Classical spins with Dzyaloshinskii–Moriya and compass terms on the checkerboard lattice, with J₁, D₁, J₂ and K₂

The infinite checkerboard lattice consists of the integer points (x, y) with x + y odd, with metric R² = x² + y². Only symmetries that also keep the grid of points with x and y both even count. Each site has a classical unit vector S in three dimensions, and each pair of class 1 has the energy J₁ S·S′ + D₁ n·(S×S′) and each pair of class 2 has the energy J₂ S·S′ + K₂(n·S)(n·S′). For the separation (x, y) from S to S′, n is the shortest integer vector along (x, y, 0).

class | R² | example | pairs per site
1 | 2 | (1,0) to (0,1) | 2
2 | 4 | (−1,0) to (1,0) | 1

Bound the ground-state energy per site, E₀, for (J₁, D₁, J₂, K₂) = (−1, 1, 3, 2), (−4, 3, 1, 3), (1, 5, −1, 3) and (6, −3, 2, 3).

Decimal bounds are rounded outwards (lower ones down, upper ones up). Gaps come from the printed bounds.

The Luttinger–Tisza method relaxes |S| = 1 on every site to ⟨|S|²⟩ = 1 on average. The energy is then a quadratic form in Fourier modes, so E₀ ≥ min λ(k), where λ is the lowest eigenvalue of Λ = ½ Σ M e^(ik·r), summed over the separations r from one sublattice to another, with M the matrix of a bond S·MS′. Here k·r = ux + vy, and the sublattices are those of (0,1) and (1,0). The nonzero upper entries are
Λ(1x,1x) = Λ(1z,1z) = J₂ cos 2v
Λ(1x,2x) = Λ(1y,2y) = Λ(1z,2z) = 2J₁ cos u cos v
Λ(1x,2z) = −2D₁ i cos u sin v
Λ(1y,1y) = J₂ cos 2v + K₂ cos 2v
Λ(1y,2z) = 2D₁ i sin u cos v
Λ(1z,2x) = 2D₁ i cos u sin v
Λ(1z,2y) = −2D₁ i sin u cos v
Λ(2x,2x) = J₂ cos 2u + K₂ cos 2u
Λ(2y,2y) = Λ(2z,2z) = J₂ cos 2u

Symmetric points of the zone, with some exact eigenvalues, are:
k₁ = (0°, 0°): J₂ − 2J₁, 2J₁ + J₂, and four more
k₂ = (90°, 0°): −J₂ − K₂, J₂, and four more
k₃ = (90°, 90°): −J₂ − K₂ (×2), −J₂ (×4)

For (−1, 1, 3, 2), the largest singular value of M is √3 in class 1 and 5 in class 2, so term by term E₀ ≥ −2·√3 − 5 ≥ −8.47.
In floating point, λ = 1, −5, −5 at the symmetric points. The least found is −5, at k₂ and k₃. A grid of N steps along each reciprocal period misses at most B(2π/N)²/8, where B sums bounds on Λ's second derivatives in those phases. With B = 12, the grids N = 8, 64, 8192 (refined only where needed, in interval arithmetic) each have the least λ = −5, and so prove E₀ ≥ −5.93, −5.015, −5.0001, in 6 s.
Coplanar spins with periods (2,2), (2,−2), pointing along [1,0,0] at (1,0); [0,1,0] at (0,1); [−1,0,0] at (3,0); [0,−1,0] at (2,1), have energies per site, coupling by coupling, of (0, 0, −3, −2) and E = −5. So −5.0001 ≤ E₀ ≤ −5. Relative to the size of the upper bound, the gaps were 69% (terms) and 0.0020% (Luttinger–Tisza, all from the grid and rounding).

For (−4, 3, 1, 3), the largest singular value of M is √34 in class 1 and 4 in class 2, so term by term E₀ ≥ −2·√34 − 4 ≥ −15.67.
Here λ = −7, −6.0828, −4 at the symmetric points. The least found is −8.8344, at k = (30.3°, 30.3°). With B = 15, the grids N = 8, 64, 8192 have the least λ = −8.8173, −8.8333, −8.83435, and so prove E₀ ≥ −10.0, −8.852, −8.8344, in 0.4 s.
Noncoplanar spins, optimized in the 12-site cell with periods (2,2), (6,−6) (directions not listed), have energies (−5.98307, −3.66287, 0.49894, 0.32083) and E ≤ −8.8261. So −8.8344 ≤ E₀ ≤ −8.8261. The gaps were 78% (terms) and 0.094% (Luttinger–Tisza).

For (1, 5, −1, 3), the largest singular value of M is √51 in class 1 and 2 in class 2, so term by term E₀ ≥ −2·√51 − 2 ≥ −16.29.
Here λ = −3, −10.0499, −2 at the symmetric points. The least found is −10.0499, at k₂. With B = 13, the grids N = 8, 64, 8192 each have the least λ = −10.04988, and so prove E₀ ≥ −11.1, −10.066, −10.0499.
Noncoplanar spins, optimized in the 8-site cell with periods (4,0), (0,4) (directions not listed), have energies (0, −9.95030, −0.09957, 0) and E ≤ −10.0498. So −10.0499 ≤ E₀ ≤ −10.0498. The gaps were 62% (terms) and 0.0010% (Luttinger–Tisza, all from the grid and rounding).

For (6, −3, 2, 3), the largest singular value of M is √54 in class 1 and 5 in class 2, so term by term E₀ ≥ −2·√54 − 5 ≥ −19.70.
Here λ = −10, −6.3246, −5 at the symmetric points. The least found is −11.3925, at k = (25.5°, 25.5°). With B = 19, the grids N = 8, 64, 8192 have the least λ = −11.3640, −11.3923, −11.39247, and so prove E₀ ≥ −12.9, −11.416, −11.3925, in 0.2 s. The eigenvector there is elliptical, with axis ratio 0.87 on the first sublattice.
Noncoplanar spins, optimized in the 14-site cell with periods (2,2), (−6,8) (directions not listed), have energies (−9.71518, −3.30480, 1.24336, 0.39884) and E ≤ −11.3777. So −11.3925 ≤ E₀ ≤ −11.3777. The gaps were 73% (terms) and 0.13% (Luttinger–Tisza).